Energy bounds for the spin-½ transverse-field Ising chain with bonds from the substitution A → ABAB, B → AA

An infinite chain has spins Sₙ of length ½ (ħ = 1). A bond of type A adds −0.5 SˣₙSˣₙ₊₁ to H, and one of type B adds −SˣₙSˣₙ₊₁. Each site adds −0.5 Sᶻₙ. The letters are those of the infinite word that A → ABAB, B → AA generates. Bound the ground-state energy per site, e.

Bounds are rounded outwards (lower ones down, upper ones up). Gaps come from the printed bounds.

The word begins ABABAAABABAAABABABABABAB. The letter counts transform by [[2, 2], [2, 0]], with leading eigenvalue 1 + √5, so A and B have frequencies (−1 + √5)/2 and (3 − √5)/2. Counting longer words in the substituted ones gives theirs likewise. Share each term equally among the windows of three spins that hold it. H is the sum of the windows' operators, so e is at least the mean of their lowest levels.

bonds | frequency | operator | lowest level
AA | −2 + √5 | −0.25 Sˣ₁Sˣ₂ − 0.25 Sˣ₂Sˣ₃ − (1/6) Sᶻ₁ − (1/6) Sᶻ₂ − (1/6) Sᶻ₃ | −0.2733
AB | (3 − √5)/2 | −0.25 Sˣ₁Sˣ₂ − 0.5 Sˣ₂Sˣ₃ − (1/6) Sᶻ₁ − (1/6) Sᶻ₂ − (1/6) Sᶻ₃ | −0.3051
BA | (3 − √5)/2 | −0.5 Sˣ₁Sˣ₂ − 0.25 Sˣ₂Sˣ₃ − (1/6) Sᶻ₁ − (1/6) Sᶻ₂ − (1/6) Sᶻ₃ | −0.3051

So e ≥ −0.2976.

On four spins equal shares give −0.2935. Shares may depend on the word, if they still add up along the chain. These optimized and rounded ones do better:

bonds | frequency | operator | lowest level
AAA | (−2 + √5)/2 | −0.12 Sˣ₁Sˣ₂ − 0.26 Sˣ₂Sˣ₃ − 0.12 Sˣ₃Sˣ₄ − 0.26 Sᶻ₂ − 0.24 Sᶻ₃ | −0.2695
AAB | (−2 + √5)/2 | −0.12 Sˣ₁Sˣ₂ − 0.28 Sˣ₂Sˣ₃ − 0.28 Sˣ₃Sˣ₄ − 0.24 Sᶻ₂ − 0.26 Sᶻ₃ − 0.04 Sᶻ₄ | −0.3017
ABA | (3 − √5)/2 | −0.1 Sˣ₁Sˣ₂ − 0.44 Sˣ₂Sˣ₃ − 0.1 Sˣ₃Sˣ₄ − 0.02 Sᶻ₁ − 0.2 Sᶻ₂ − 0.2 Sᶻ₃ − 0.02 Sᶻ₄ | −0.2563
BAA | (−2 + √5)/2 | −0.28 Sˣ₁Sˣ₂ − 0.28 Sˣ₂Sˣ₃ − 0.12 Sˣ₃Sˣ₄ − 0.04 Sᶻ₁ − 0.26 Sᶻ₂ − 0.22 Sᶻ₃ | −0.2928
BAB | (5 − 2√5)/2 | −0.28 Sˣ₁Sˣ₂ − 0.3 Sˣ₂Sˣ₃ − 0.28 Sˣ₃Sˣ₄ − 0.04 Sᶻ₁ − 0.24 Sᶻ₂ − 0.24 Sᶻ₃ − 0.04 Sᶻ₄ | −0.3300

So e ≥ −0.2870.

From above, cut the chain into blocks in symmetrized ground states, so that cut bonds average to zero. For example, open blocks have ground energies −0.515 for A, −0.559 for B, −1.047 for AAA, −1.092 for AAB, −1.093 for ABA and −1.137 for BAB. Optimized cuts give e ≤ −0.2743 for blocks of up to 2 spins, −0.2789 for 4, −0.2805 for 6, −0.2813 for 8, −0.2817 for 10, −0.2821 for 12 and −0.2823 for 14. With up to six, the main blocks are BABAB (26% of the spins), ABABA (24%) and BAAAB (18%). After 6 substitutions A and B become blocks of 1344 and 832 spins that tile the chain with the frequencies of A and B. On them, matrix-product states of bond dimension 16 have energies of at most −381.179 and −236.058, so the mean energy over the mean length gives e ≤ −0.28364.

In the optimized lower bounds below, each window may pass to the next any operator on their common spins, which can beat the shares printed above. A gap is the distance to −0.28364, as a fraction of |e| ≈ 0.28364.

spins | words | equal shares | gap | optimized | gap | time
3 | 3 | −0.2976 | 4.9% | −0.2904 | 2.4% | 0.09 s
4 | 5 | −0.2935 | 3.5% | −0.2865 | 1.0% | 0.3 s
5 | 6 | −0.2913 | 2.7% | −0.2848 | 0.41% | 0.4 s
6 | 7 | −0.2899 | 2.2% | −0.28431 | 0.24% | 1 s

Hence −0.28431 ≤ e ≤ −0.28364. The lower bound comes from the optimized windows of six spins in this table, by a separate certificate that is not printed.